Bottom of the lowest band, from local energies, in an orthorhombic lattice with space group Pnma

A particle in the infinite continuum has H = −∇² + V, where

V = 4 C₁ + 6 C₂ − 4 C₃
C₁ = sin y sin z
C₂ = sin x sin y cos z
C₃ = sin 2x sin y

The coordinates are the phases bᵢ·r of the cell's reciprocal basis, so ∇² = ∂x² + 0.75∂y² + 1.25∂z², with energies in units of ħ²b₁²/2m. Reciprocal vectors G = (h, j, l) have integer entries, and |G|² = h² + 0.75j² + 1.25l². Bound the least energy E₀, which is measured from V's mean.

Bounds are rounded outwards (lower ones down, upper ones up). Percentages come from the printed numbers.

Term by term V ≥ −(4×1 + 6×1 + 4×1) = −14, and subdividing the cell proves V ≥ v = −10.1. To improve on E₀ ≥ −10.1, write H = (∇ + ∇S)†·(∇ + ∇S) + ε, with S real and periodic. Here ε = V + ∇²S − |∇S|² is the local energy of exp(−S). The first term is nonnegative and annihilates exp(−S), so min ε ≤ E₀ ≤ max ε (Barta).

Build S from C₁, C₂ and C₃. Each symmetrized wave C below has −∇²C = tC, so its coefficient in ∇Cᵢ·∇Cⱼ is that in CᵢCⱼ times (tᵢ + tⱼ − t)/2.

wave | t | size at most
C₁ | 2 | 1
C₂ | 3 | 1
C₃ | 4.75 | 1
C₄ = cos x cos z | 2.25 | 1
C₅ = cos 2y | 3 | 1
C₆ = cos 2x | 4 | 1
C₇ = cos 2z | 5 | 1
C₈ = sin 2x sin z | 5.25 | 1
C₉ = cos x cos 2y cos z | 5.25 | 1
C₁₀ = sin x sin 2z | 6 | 1
C₁₁ = cos 2x cos 2y | 7 | 1
C₁₂ = cos 2y cos 2z | 8 | 1
C₁₃ = sin 2x cos 2y sin z | 8.25 | 1
C₁₄ = cos 2x cos 2z | 9 | 1
C₁₅ = sin x cos 2y sin 2z | 9 | 1
C₁₆ = cos 3x cos z | 10.25 | 1
C₁₇ = cos 2x cos 2y cos 2z | 12 | 1
C₁₈ = cos 3x cos 2y cos z | 13.25 | 1
C₁₉ = cos 4x | 16 | 1
C₂₀ = cos 4x cos 2y | 19 | 1

C₁² = 1/4 − (1/4) C₅ − (1/4) C₇ + (1/4) C₁₂, so |∇C₁|² = 1/2 − (1/8) C₅ + (1/8) C₇ − (1/2) C₁₂
C₁C₂ = (1/4) C₁₀ − (1/4) C₁₅, so ∇C₁·∇C₂ = −(1/8) C₁₀ + (1/2) C₁₅
C₁C₃ = (1/2) C₈ − (1/2) C₁₃, so ∇C₁·∇C₃ = (3/8) C₈ + (3/8) C₁₃
C₂² = 1/8 − (1/8) C₅ − (1/8) C₆ + (1/8) C₇ + (1/8) C₁₁ − (1/8) C₁₂ − (1/8) C₁₄ + (1/8) C₁₇, so |∇C₂|² = 3/8 − (3/16) C₅ − (1/8) C₆ + (1/16) C₇ − (1/16) C₁₁ + (1/8) C₁₂ + (3/16) C₁₄ − (3/8) C₁₇
C₂C₃ = (1/4) C₄ − (1/4) C₉ − (1/4) C₁₆ + (1/4) C₁₈, so ∇C₂·∇C₃ = (11/16) C₄ − (5/16) C₉ + (5/16) C₁₆ − (11/16) C₁₈
C₃² = 1/4 − (1/4) C₅ − (1/4) C₁₉ + (1/4) C₂₀, so |∇C₃|² = 19/16 − (13/16) C₅ + (13/16) C₁₉ − (19/16) C₂₀

For S = s₁C₁ + s₂C₂ + s₃C₃, ε has mean −0.5 s₁² − 0.375 s₂² − 1.1875 s₃², and its terms include C₁ times 4 − 2 s₁, C₂ times 6 − 3 s₂ and C₃ times −4 − 4.75 s₃.

The coefficients 2, 2 and −16/19 would make ∇²S cancel V. Tuned for a term-by-term estimate, S = 0.38 C₁ + 0.76 C₂ − 0.14 C₃ gives
ε = −0.312075 + 3.24 C₁ + 3.72 C₂ − 3.335 C₃ + 0.1463 C₄ + 0.142275 C₅ + 0.0722 C₆ − 0.05415 C₇ + 0.0399 C₈ − 0.0665 C₉ + 0.0722 C₁₀ + 0.0361 C₁₁ + 0.0399 C₁₃ − 0.1083 C₁₄ − 0.2888 C₁₅ + 0.0665 C₁₆ + 0.2166 C₁₇ − 0.1463 C₁₈ − 0.015925 C₁₉ + 0.023275 C₂₀.
The waves add up to at most 11.831 in size, so E₀ ≥ −12.15, which is no better than v.

Tuned for the true minimum, S = 0.73 C₁ + 0.78 C₂ − 0.5 C₃ gives
ε = −0.791475 + 2.54 C₁ + 3.66 C₂ − 1.625 C₃ + 0.53625 C₄ + 0.3838125 C₅ + 0.07605 C₆ − 0.1046375 C₇ + 0.27375 C₈ − 0.24375 C₉ + 0.14235 C₁₀ + 0.038025 C₁₁ + 0.1904 C₁₂ + 0.27375 C₁₃ − 0.114075 C₁₄ − 0.5694 C₁₅ + 0.24375 C₁₆ + 0.22815 C₁₇ − 0.53625 C₁₈ − 0.203125 C₁₉ + 0.296875 C₂₀.
At (π/2, π/2, π), ε ≈ −5.33, and subdivision proves −5.72 ≤ ε ≤ 5.5 everywhere.

Since min ε is concave in S, it can be maximized numerically, and then proved by subdivision. The listed waves join S in order of their terms' sizes in the last ε above. The shortfall is measured from the upper end of −3.887 ≤ E₀ ≤ −3.886, which Ritz's method and a Schur complement give in 522 fully symmetric functions (the ground state is positive, so it has that symmetry).

waves in S | rounded coefficients of C₁, C₂, C₃ | E₀ ≥ | relative shortfall | time
C₁, C₂ and C₃ | 0.72, 0.78, −0.50 | −5.72 | 47% | 57 ms
+ C₄, C₁₅ | 1.0, 1.1, −0.42 | −5.20 | 34% | 0.2 s
+ C₅, C₁₈, C₂₀ | 1.0, 1.2, −0.55 | −4.63 | 19% | 2.2 s
+ C₈, C₉, C₁₃, C₁₆, C₁₇ | 1.1, 1.3, −0.54 | −4.48 | 15% | 0.5 s
+ C₆, C₇, C₁₀, C₁₁, C₁₂, C₁₄, C₁₉ | 1.0, 1.2, −0.60 | −4.35 | 12% | 0.8 s
+ 20 more from the previous row's ε | 1.2, 1.5, −0.65 | −4.06 | 4.5% | 1.7 s

Add one wave to C₁, C₂ and C₃ and optimize again, for six of the 17 others. C₄ with a rounded coefficient of 0.21 gives E₀ ≥ −5.27 (removing 25% of the shortfall), C₅ with 0.18 gives −5.25 (26%), C₈ with −0.16 gives −5.65 (3.8%), C₁₅ with 0.096 gives −5.63 (4.9%), C₁₈ with −0.069 gives −5.36 (20%) and C₂₀ with 0.040 gives −5.50 (12%).

Second-order perturbation theory gives −4²×(1/4)/2 − 6²×(1/8)/3 − 4²×(1/4)/4.75 ≈ −4.342, which is provably too low, by about 12% of |E₀|.